Two strictly correlated electrons in a dot of 16 squares

In the continuous plane, the density ρ is constant on unit squares, listed with their lowest corners: A (0,0) 0.05, B (0,1) 0.15, C (1,1) 0.15, D (2,1) 0.1, E (0,2) 0.15, F (1,2) 0.2, G (2,2) 0.15, H (3,2) 0.15, J (0,3) 0.05, K (1,3) 0.1, L (2,3) 0.15, M (3,3) 0.15, P (4,3) 0.2, Q (1,4) 0.05, R (2,4) 0.05, Y (1,5) 0.15. Pairs at distance d repel with w = 1/d. V is the least mean repulsion of any plan, a joint distribution of the 2 positions with density ρ.

Bounds on V are rounded outwards (lower ones down, upper ones up). Gaps come from the printed numbers.

With ∫rρ = (4.25, 5.8) and ∫r²ρ ≈ 31.93, the mean d² of a pair is at most 2(31.93 − 51.7/2) ≈ 12.2, which would need a fixed centre of mass. As w is falling and convex in d², V ≥ 0.286.

A plan on cell centres becomes a continuous one, with the same distances, when all particles slide together across their cells. This one gives V ≤ 0.334:
probability | cells | d² | repulsion, rounded
0.05 | AL | 13 | 0.277
0.1 | BL | 8 | 0.354
0.05 | BM | 13 | 0.277
0.05 | CM | 8 | 0.354
0.05 | CQ | 9 | 0.333
0.05 | CR | 10 | 0.316
0.1 | DK | 5 | 0.447
0.1 | EH | 9 | 0.333
0.05 | EM | 10 | 0.316
0.2 | FP | 10 | 0.316
0.15 | GY | 10 | 0.316
0.05 | HJ | 10 | 0.316

For a lower bound, take any plan and round each coordinate up or down at random, independently and without bias, to a mesh of spacing h. That adds a variance of h²/6 on average, so if w″ ≤ κ the repulsion rises by at most κh²/6 for each pair and axis, or κh²/3 in all. Lowering 1/d to (3c² − d²)/(2c³) for d < c makes κ = 2/c³. Whatever the plan, each cell's weight goes equally to its corners, giving node occupations m. So for any potential u on the nodes, the rounded plan costs at least the mesh bound, Σmu + min(repulsion − Σu), minimized over all their configurations. For h = 1 and c = 3.2, with an optimal u rounded:
y = 0, x = 0, 1: m = 0.0125, 0.0125; u = 0, 0.037
y = 1, x = 0, 1, 2, 3: m = 0.05, 0.0875, 0.0625, 0.025; u = 0.042, 0.091, 0.126, 0.111
y = 2, x = 0, 1, 2, 3, 4: m = 0.075, 0.1625, 0.15, 0.1, 0.0375; u = 0.08, 0.154, 0.203, 0.183, 0.114
y = 3, x = 0, 1, 2, 3, 4, 5: m = 0.05, 0.125, 0.15, 0.15, 0.125, 0.05; u = 0.088, 0.169, 0.218, 0.203, 0.129, 0.047
y = 4, x = 0, 1, 2, 3, 4, 5: m = 0.0125, 0.05, 0.0875, 0.0875, 0.0875, 0.05; u = 0.061, 0.131, 0.172, 0.153, 0.09, 0.036
y = 5, x = 1, 2, 3: m = 0.05, 0.0625, 0.0125; u = 0.061, 0.091, 0.08
y = 6, x = 1, 2: m = 0.0375, 0.0375; u = 0.007, 0.014
Rounded down, Σmu is 0.2683 and the minimum is 0.0322, with particles at (2, 2) and (3, 3).

Finer meshes, with upper bounds from sliding plans across cells of side h (the best of which stands for V in gap/V), give
h | nodes | c | mesh bound | κh²/3, rounded up | V ≥ | V ≤ | gap/V | time
1 | 28 | 3.2 | 0.300 | 0.021 | 0.279 | 0.334 | 17% | 0.03 s
1/2 | 87 | 3 | 0.3117 | 0.0062 | 0.3055 | 0.3230 | 5.5% | 0.04 s
1/3 | 178 | 3 | 0.3129 | 0.0028 | 0.3101 | 0.3207 | 3.3% | 0.08 s
1/4 | 301 | 2.9 | 0.3150 | 0.0018 | 0.3132 | 0.3199 | 2.1% | 0.2 s
1/6 | 643 | 2.8 | 0.3167 | 0.0009 | 0.3158 | 0.3193 | 1.1% | 0.7 s
1/8 | 1113 | 2.8 | 0.31686 | 0.00048 | 0.31638 | 0.31912 | 0.86% | 2 s

Averages over the finest plan (uncertified):
one electron in | its partner's position | distance
A, around (0.5, 0.5) | (2.2, 3.2) | 3.2
B, around (0.5, 1.5) | (2.9, 3.4) | 3.1
C, around (1.5, 1.5) | (2.7, 4.2) | 3.1
D, around (2.5, 1.5) | (1.6, 4.3) | 3.0
E, around (0.5, 2.5) | (3.5, 2.9) | 3.1
F, around (1.5, 2.5) | (4.1, 3.8) | 3.3
G, around (2.5, 2.5) | (0.9, 4.3) | 3.2
H, around (3.5, 2.5) | (0.6, 3.0) | 3.0
J, around (0.5, 3.5) | (3.2, 2.3) | 3.0
K, around (1.5, 3.5) | (3.3, 1.9) | 2.9
L, around (2.5, 3.5) | (0.8, 1.1) | 3.0
M, around (3.5, 3.5) | (0.8, 1.9) | 3.2
P, around (4.5, 3.5) | (1.4, 2.6) | 3.2
Q, around (1.5, 4.5) | (2.5, 1.6) | 3.1
R, around (2.5, 4.5) | (1.7, 1.5) | 3.1
Y, around (1.5, 5.5) | (2.2, 2.2) | 3.4